Energy bounds for the spin-½ transverse-field Ising chain with bonds from the substitution A → ABAB, B → AA

An infinite chain has spins Sₙ of length ½ (ħ = 1). A bond of type A adds −SˣₙSˣₙ₊₁ to H, and one of type B adds −0.25 SˣₙSˣₙ₊₁. Each site adds −0.5 Sᶻₙ. The letters are those of the infinite word that A → ABAB, B → AA generates. Bound the ground-state energy per site, e.

Bounds are rounded outwards (lower ones down, upper ones up). Gaps come from the printed bounds.

The word begins ABABAAABABAAABABABABABAB. The letter counts transform by [[2, 2], [2, 0]], with leading eigenvalue 1 + √5, so A and B have frequencies (−1 + √5)/2 and (3 − √5)/2. Counting longer words in the substituted ones gives theirs likewise. Share each term equally among the windows of three spins that hold it. H is the sum of the windows' operators, so e is at least the mean of their lowest levels.

bonds | frequency | operator | lowest level
AA | −2 + √5 | −0.5 Sˣ₁Sˣ₂ − 0.5 Sˣ₂Sˣ₃ − (1/6) Sᶻ₁ − (1/6) Sᶻ₂ − (1/6) Sᶻ₃ | −0.33955
AB | (3 − √5)/2 | −0.5 Sˣ₁Sˣ₂ − 0.125 Sˣ₂Sˣ₃ − (1/6) Sᶻ₁ − (1/6) Sᶻ₂ − (1/6) Sᶻ₃ | −0.29514
BA | (3 − √5)/2 | −0.125 Sˣ₁Sˣ₂ − 0.5 Sˣ₂Sˣ₃ − (1/6) Sᶻ₁ − (1/6) Sᶻ₂ − (1/6) Sᶻ₃ | −0.29514

So e ≥ −0.3057.

On four spins equal shares give −0.3011. Shares may depend on the word, if they still add up along the chain. These optimized and rounded ones do better:

bonds | frequency | operator | lowest level
AAA | (−2 + √5)/2 | −0.26 Sˣ₁Sˣ₂ − 0.48 Sˣ₂Sˣ₃ − 0.26 Sˣ₃Sˣ₄ − 0.04 Sᶻ₁ − 0.2 Sᶻ₂ − 0.22 Sᶻ₃ − 0.04 Sᶻ₄ | −0.3267
AAB | (−2 + √5)/2 | −0.26 Sˣ₁Sˣ₂ − 0.74 Sˣ₂Sˣ₃ − 0.13 Sˣ₃Sˣ₄ − 0.04 Sᶻ₁ − 0.24 Sᶻ₂ − 0.46 Sᶻ₃ | −0.4392
ABA | (3 − √5)/2 | 0 | 0
BAA | (−2 + √5)/2 | −0.12 Sˣ₁Sˣ₂ − 0.74 Sˣ₂Sˣ₃ − 0.26 Sˣ₃Sˣ₄ − 0.46 Sᶻ₂ − 0.26 Sᶻ₃ − 0.04 Sᶻ₄ | −0.4458
BAB | (5 − 2√5)/2 | −0.12 Sˣ₁Sˣ₂ − Sˣ₂Sˣ₃ − 0.13 Sˣ₃Sˣ₄ − 0.5 Sᶻ₂ − 0.5 Sᶻ₃ | −0.5679

So e ≥ −0.2930.

From above, cut the chain into blocks in symmetrized ground states, so that cut bonds average to zero. For example, open blocks have ground energies −0.559 for A, −0.504 for B, −1.190 for AAA, −1.128 for AAB, −1.123 for ABA and −1.068 for BAB. Optimized cuts give e ≤ −0.279 for blocks of up to 2 spins, −0.2883 for 4, −0.2890 for 6, −0.2891 for 8, −0.28937 for 10, −0.28945 for 12 and −0.28950 for 14. With up to six, the main blocks are AAABA (49% of the spins), ABABA (22%) and ABAAA (22%). After 6 substitutions A and B become blocks of 1344 and 832 spins that tile the chain with the frequencies of A and B. On them, matrix-product states of bond dimension 16 have energies of at most −389.649 and −241.046, so the mean energy over the mean length gives e ≤ −0.28986.

In the optimized lower bounds below, each window may pass to the next any operator on their common spins, which can beat the shares printed above. A gap is the distance to −0.28986, as a fraction of |e| ≈ 0.28986.

spins | words | equal shares | gap | optimized | gap | time
3 | 3 | −0.3057 | 5.5% | −0.2960 | 2.1% | 0.06 s
4 | 5 | −0.3011 | 3.9% | −0.2924 | 0.88% | 0.2 s
5 | 6 | −0.2986 | 3.0% | −0.29058 | 0.25% | 0.4 s
6 | 7 | −0.2970 | 2.5% | −0.29027 | 0.14% | 1 s

Hence −0.29027 ≤ e ≤ −0.28986. The lower bound comes from the optimized windows of six spins in this table, by a separate certificate that is not printed.